Onsager's lower bound for Tl⁵⁷⁺

Tl⁵⁷⁺ (chromium-like thallium) has 24 electrons and a fixed nucleus, with H = Σᵢ(−½∇ᵢ² − 81/rᵢ) + W (continuum, nonrelativistic, atomic units), where W sums 1/rᵢⱼ over 276 pairs. Bound its lowest energy E by replacing W with a one-electron potential.

Bounds are rounded outwards (lower ones down, upper ones up). Gaps and percentages come from the printed numbers.

The Hartree–Fock determinant [Ar] 3d⁶ ⁵D gives E ≤ −16010. Its repulsion, 2081, is a spherical Hartree energy of 2299 less X = 218 for exchange and self-interaction. Dropping W leaves hydrogenic shells with 2, 8 and 14 electrons, so E ≥ −81²(2/2 + 8/8 + 14/18) = −18225.

Smear each electron into a unit cloud ∝ exp(−|x − xᵢ|²/s²). By Newton's theorem two clouds repel by at most 1/rᵢⱼ, and the 24 clouds minus any screening charge σ have positive Coulomb energy, a square that we drop. If σ is a sum of Gaussians with charges q and radii a,

W ≥ Σᵢu(rᵢ) − D,  u(r) = Σq erf(r/√(a² + s²))/r − 1/(√(2π)s),  D = ΣΣqq′/√(π(a² + a′²)).

The electrons are now independent, so E is at least the sum of the 24 lowest levels of −½∇² − 81/r + u, less D. One Gaussian, with q = 22.2, a = 0.097 and s = 0.036, makes u = 22.2 erf(r/√0.010705)/r − 1/(0.036√(2π)) and D = 22.2²/(0.097√(2π)) ≤ 2026.96. Sturm counts bound the levels from below, per electron: 1s² −3052.83, 2s² −627.80, 2p⁶ −618.10, 3s² −245.30, 3p⁶ −238.22, 3d⁶ −221.69, so E ≥ −14319.92 − 2026.96 ≥ −16347.

Mean radii run from 0.019 to 0.19, so let each electron take, at each r, the allowed s that makes u largest. Each row refits the parameters (the first four rows start from the later ones), and its gap is measured from −16010.

Gaussians in σ | total charge | allowed widths | E ≥ | gap | gap/X | seconds
1 | 22.2 | 0.036 | −16347 | 337 | 1.55 | 0.5
3 | 23.9 | 0.032 | −16308 | 298 | 1.37 | 0.3
3 | 23.9 | 0.022, 0.054 | −16240 | 230 | 1.06 | 0.4
3 | 24.1 | 0.017, 0.031, 0.062 | −16225 | 215 | 0.986 | 0.4
1 | 21.2 | all | −16286 | 276 | 1.27 | 0.2
2 | 23.3 | all | −16212 | 202 | 0.927 | 0.3
3 | 23.7 | all | −16208 | 198 | 0.908 | 1

Of the first row's gap, more Gaussians alone remove 12%, free widths alone 18%, and both 41%.

With the single width 0.032, (q, a) = (1.6, 0.034), (5.6, 0.056), (16.7, 0.14) gives D ≤ 2111.62 and, per electron, the lower bounds 1s² −3031.77, 2s² −624.01, 2p⁶ −611.32, 3s² −241.98, 3p⁶ −235.04, 3d⁶ −220.44, so E ≥ −14196.32 − 2111.62 ≥ −16308.

The last row's (q, a) = (1.9, 0.019), (6.6, 0.056), (15.2, 0.15) gives D ≤ 2162.41 (the unrounded sum of self-energies near 75.8, 310, 614 and cross terms near 239, 216, 707). At a few radii, with one term for each Gaussian and the smeared electron's self-energy last, adding the terms as rounded:

r | best s | u(r) | screened charge 81 − ru
0.01 | 0.013 | 88 + 128 + 114 − 31 = 299 | 78.0
0.02 | 0.015 | 72 + 124 + 113 − 27 = 282 | 75.4
0.05 | 0.025 | 37.1 + 99.1 + 108.9 − 16.0 = 229.1 | 69.5
0.1 | 0.041 | 19.0 + 63.3 + 96.8 − 9.7 = 169.4 | 64.1
0.2 | 0.074 | 9.5 + 32.9 + 69.1 − 5.4 = 106.1 | 59.8
0.5 | 0.22 | 3.79 + 13.18 + 30.16 − 1.81 = 45.32 | 58.3

Its lowest levels, beside those of the bare nucleus:

subshell | electrons | −81²/2n² | level ≥ | running sum
1s | 2 | −3281 | −2996.90 | −5993.80
2s | 2 | −820 | −620.41 | −7234.62
2p | 6 | −820 | −605.18 | −10865.70
3s | 2 | −365 | −238.23 | −11342.16
3p | 6 | −365 | −231.39 | −12730.50
3d | 6 | −365 | −219.05 | −14044.80

So E ≥ −14044.80 − 2162.41 ≥ −16208, and the gap of 198 is 1.2% of the upper bound's size and 9.5% of the repulsion. Deleting each Gaussian in turn, without refitting, costs 71, 331 and 630.

Evaluating each step in the determinant splits the gap (uncertified):

source | first row | last row
smearing | 174.1 | 88.6
square: clouds about their spherical mean | 123.6 | 106.4
square: that mean minus σ | 34.2 | 0.3
the rest: orbital relaxation, mesh and rounding | 5.1 | 2.7

The hole energy, u minus the potential of σ, stands in for exchange. Per electron:

orbital | ⟨r⟩ | s there | exchange | hole energy | ratio
1s | 0.019 | 0.015 | −28.3 | −42.8 | 1.5
2s | 0.078 | 0.033 | −11.2 | −19.6 | 1.8
2p | 0.066 | 0.030 | −11.2 | −22.0 | 2.0
3s | 0.19 | 0.071 | −5.23 | −9.74 | 1.9
3p | 0.18 | 0.067 | −4.98 | −10.4 | 2.1
3d | 0.15 | 0.057 | −5.28 | −11.1 | 2.1

Summed over the determinant's electrons, hole energies overshoot exchange by 29, 82 and 76 in shells n = 1, 2 and 3. The gap is 92% of the 3d orbital's binding energy, 215.